One electron on the bare nuclei of C₃H₄OS (SMILES O=C/C=C\S)

The 9 nuclei of C₃H₄OS are fixed by this idealized Z-matrix, in bohr and degrees:
O1
C2 O1 2.3
C3 C2 2.8 O1 121
C4 C3 2.55 C2 126 O1 180
S5 C4 3.25 C3 126 C2 0
H6 C2 2.1 O1 122 C3 180
H7 C3 2.05 C2 114 O1 0
H8 C4 2.05 C3 118 C2 180
H9 S5 2.55 C4 99 C3 180
One nonrelativistic electron in ℝ³ has H = −½Δ − Σ Zᵢ/rᵢ in atomic units. We enclose the deepest levels of this ion, C₃H₄OS⁴⁵⁺.

Bounds are rounded outwards (lower ones down, upper ones up). Percentages come from the printed numbers.

Near a nucleus Z, the other 8 attract by Φ + U₁ + U₂ + …, where the multipole Uₗ has the angular mean square (Mₗrˡ)²/(2l+1), so M₁ is the field. Its 1s level should be near e = −Z²/2 − Φ. Distances are shown rounded, but all sums use them unrounded.
S5: Φ = 8/8.42 + 6/6.12 + 6/5.18 + 6/3.25 + 1/5.37 + 1/7.03 + 1/4.54 + 1/2.55 ≈ 5.877, so e ≈ −133.877. The fields, 0.57 from C4, 0.22 from C3, 0.16 from C2, 0.15 from H9 and 4 more, combine to M₁ = 1.01; M₂ = 0.223 and M₃ = 0.068.

Cutting space into disjoint balls and their exterior, with Neumann conditions, lowers every level. For a nucleus alone in a ball of radius d, the slopes of hydrogen's regular s and p solutions at Zd give floors, in units of Z²: S (d = 1) has its first two levels above −0.501×256 and −0.126×256; O (d = 0.7) has no level under −0.503×64; C (d = 0.7) has no level under −0.522×36; H (d = 0.6) has no level under −2.557. In O1's ball the others attract by at most Σ Z/(distance − 0.7) ≈ 6/1.6 + 6/3.75 + 6/6.11 + 16/7.72 + 1/3.15 + 1/4.12 + 1/7.70 + 1/9.99, which rounds up to 9.2. The exterior's potential is harmonic, so it is lowest on some ball's surface. For each ball, here are that attraction, the floors under its first two levels, and the floor under the potential on its surface.
ball | others | first | second | surface
O1 | 9.2 | −41.4 | – | −20.7
C2 | 13.6 | −32.4 | – | −22.2
C3 | 13.4 | −32.2 | – | −22.0
C4 | 13.9 | −32.7 | – | −22.5
S5 | 7.7 | −136.0 | −40.0 | −23.7
H6 (the worst H) | 13.3 | −15.9 | – | −15.0
So at most one level lies under ρ = −41.4, set by O1's first level, and the ground energy is at least −136, against −1058 for the united atom. The balls tried give no ρ a full hartree above the 1s levels of C and O, so those aren't enclosed.

With that count, Temple's lower bound lies about σ²/(−41.4 − e) under the energy of a trial function with variance σ². A plain 1s has σ² ≈ M₁²/Z² + 9M₂²/2Z⁴ + 45M₃²/Z⁶. The factor 1 + Σ Uₗ(1/(lZ²) + r/((l+1)Z)), over l ≤ L, cancels those multipoles and gains about 9M₁²/4Z⁴ + 15M₂²/2Z⁶ + 525M₃²/8Z⁸.
S5: σ² ≈ 1.01²/256 + 0.223²/14564 + 0.068²/372827 ≈ 0.0040, and with every remainder bounded it is at most 0.0041, costing 0.0041/92.5 = 4.4×10⁻⁵. Polarizing gains 3.5×10⁻⁵ + 2.2×10⁻⁸ + 7.1×10⁻¹¹, and leaves σ² ≤ 3.7×10⁻⁶, 2.3×10⁻⁸, 9.1×10⁻⁹ for L = 1, 2, 3.

Temple's and Ritz's bounds take 0.1 s of interval arithmetic. The table has the level's enclosure without polarization, its widths before rounding as L grows, and the best enclosure.
level | near | L=0 | widths at L=1, 2, 3 | best | width/Φ
1 | S5 | [−133.877321, −133.877277] | 4×10⁻⁸, 2×10⁻¹⁰, 1×10⁻¹⁰ | [−133.877312378, −133.877312377] | 2×10⁻⁸%

To more digits S5's e is in [−133.8772772, −133.8772771], so level 1 lies between 3.51×10⁻⁵ and 3.53×10⁻⁵ below it. The balls' −136 was 1.6% too low.